The best order of 7 unequal ions in a linear harmonic trap

7 classical particles move on the x axis: 3 of kind A (charge q = 1, trap energy 0.5x²), 2 of kind B (charge q = 3, trap energy 0.5x²), 1 of kind C (charge q = 4, trap energy 0.5x²) and 1 of kind D (charge q = 6, trap energy 0.5x²). A pair at distance r adds qq′/r. Find the order in the ground state, and enclose its energy E₀.

Bounds, including the cost of other orders, are rounded outwards (lower ones down, upper ones up), and the closest rival's energy down and its slack up. Percentages come from the printed bounds.

Clusters first. Write each trap energy as kx²/2. The k total 7, so Lagrange's identity bounds the trap energy below by Σ_pairs kk′r²/14, and each pair can be minimized alone.
pair | number | energy | best r | minimum
AA | 3 | (1/14)r² + 1/r | 1.913 | 0.7841
AB | 6 | (1/14)r² + 3/r | 2.759 | 1.6311
AC | 3 | (1/14)r² + 4/r | 3.037 | 1.9759
AD | 3 | (1/14)r² + 6/r | 3.476 | 2.5892
BB | 1 | (1/14)r² + 9/r | 3.979 | 3.3928
BC | 2 | (1/14)r² + 12/r | 4.38 | 4.1100
BD | 2 | (1/14)r² + 18/r | 5.013 | 5.3857
CD | 1 | (1/14)r² + 24/r | 5.518 | 6.5243
So E₀ ≥ 54.74. The sum of a triple's three such pair energies has the minimum (certified as below) AAA 2.625 (×1), AAB 4.322 (×6), AAC 5.013 (×3), AAD 6.240 (×3), BAB 6.832 (×3), BAC 7.867 (×6), BAD 9.717 (×6), CAD 11.162 (×3), BBC 12.796 (×1), BBD 15.353 (×1), CBD 17.149 (×2). Each pair lies in 5 triples, and dividing the total by 5 gives E₀ ≥ 56.84. The 35 clusters of 4, divided by 10, give 59.45. The 21 clusters of 5, divided by 10, give 62.05.

In a fixed order each pair energy is convex in x′ − x, so it lies above its tangent at trial positions, a constant force qq′/r². The particles then decouple. With G the net force on one from the others, minimizing kx²/2 − Gx gives E ≥ E_trial − Σ (kx − G)²/(2k) for that whole order. Take CBAAABD at −4.1, −1.9, −0.8, −0.1, 0.6, 1.8, 4.4. For each later particle, a row gives the distance, the pair energy and the force on that particle.
C₁ | 2.2, 5.455, 2.479 | 3.3, 1.212, 0.367 | 4, 1, 0.25 | 4.7, 0.851, 0.181 | 5.9, 2.034, 0.345 | 8.5, 2.824, 0.332
B₂ | 1.1, 2.727, 2.479 | 1.8, 1.667, 0.926 | 2.5, 1.2, 0.48 | 3.7, 2.432, 0.657 | 6.3, 2.857, 0.454
A₃ | 0.7, 1.429, 2.041 | 1.4, 0.714, 0.51 | 2.6, 1.154, 0.444 | 5.2, 1.154, 0.222
A₄ | 0.7, 1.429, 2.041 | 1.9, 1.579, 0.831 | 4.5, 1.333, 0.296
A₅ | 1.2, 2.5, 2.083 | 3.8, 1.579, 0.416
B₆ | 2.6, 6.923, 2.663
particle | G | kx | slack
C₁ | −3.954 | −4.1 | 0.011
B₂ | −2.517 | −1.9 | 0.19
A₃ | −0.371 | −0.8 | 0.092
A₄ | 0.049 | −0.1 | 0.011
A₅ | 0.713 | 0.6 | 0.0064
B₆ | 1.697 | 1.8 | 0.0053
D₇ | 4.383 | 4.4 | 0.00014
The rows' pair energies sum to 13.376 + 10.883 + 4.451 + 4.341 + 4.079 + 6.923, and the trap adds 22.015. The minimum for CBAAABD is therefore in [65.75, 66.07].

trial for CBAAABD | lower | upper | gap/E₀
equal spacing 1.4 from −4.2, matched to the equilibrium | −25 | 75 | 151%
equilibrium rounded to 0.1 | 65.75 | 66.07 | 0.48%
equilibrium rounded to 0.01 | 66.0365 | 66.0415 | 0.0076%
equilibrium rounded to 0.001 | 66.04100 | 66.04113 | 0.00020%
Measured from the final upper bound, the cluster bounds leave 17%, 14%, 10% and 6.0%.

The closest rival, CBAABAD, taken at −4.2, −2, −0.8, −0.1, 0.9, 2, 4.2, has the unbalanced forces 0.231, −0.161, −0.217, −0.341, 0.537, −0.114, 0.065, so it can't go below its energy less its slack, 67.198 − 0.275 = 66.923. Certifying all 210 orders (up to reflection) at their equilibria, in interval arithmetic, took 0.5 s. The table has the lowest 14 and the highest two.
rank | order | spacings | E, at least
1 | CBAAABD | 2.14, 1.18, 0.69, 0.69, 1.17, 2.60 | 66.04112
2 | CBAABAD | 2.13, 1.19, 0.71, 1.06, 1.08, 2.22 | 67.17
3 | CABAABD | 1.78, 1.05, 1.06, 0.71, 1.18, 2.59 | 67.34
4 | BCAAABD | 2.00, 1.34, 0.70, 0.70, 1.18, 2.60 | 67.46
5 | CBBAAAD | 2.11, 1.58, 1.03, 0.69, 0.75, 2.20 | 67.53
6 | CBABAAD | 2.12, 1.20, 1.05, 1.01, 0.76, 2.21 | 67.63
7 | BBAAACD | 1.86, 1.18, 0.69, 0.70, 1.32, 2.77 | 67.76
8 | CAABABD | 1.77, 0.74, 1.00, 1.05, 1.20, 2.58 | 67.96
9 | CAAABBD | 1.77, 0.73, 0.68, 1.02, 1.59, 2.56 | 68.02
10 | CABABAD | 1.78, 1.05, 1.08, 1.08, 1.07, 2.22 | 68.58
11 | BCAABAD | 1.99, 1.35, 0.71, 1.06, 1.08, 2.22 | 68.63
12 | BCBAAAD | 1.96, 1.76, 1.03, 0.69, 0.75, 2.20 | 69.08
13 | BCABAAD | 1.98, 1.37, 1.05, 1.01, 0.75, 2.21 | 69.13
14 | CABBAAD | 1.77, 1.04, 1.47, 1.00, 0.75, 2.21 | 69.20
209 | AACDBBA | 0.73, 0.99, 1.98, 1.83, 1.47, 0.97 | 88.45
210 | AABDCBA | 0.73, 0.89, 1.77, 2.03, 1.60, 0.96 | 88.72
The first equilibrium's energy is at most 66.04113. So 66.04112 ≤ E₀ ≤ 66.04113, and the ground state is CBAAABD. Any inequivalent order costs at least 1.1 more, about 1.7% of E₀.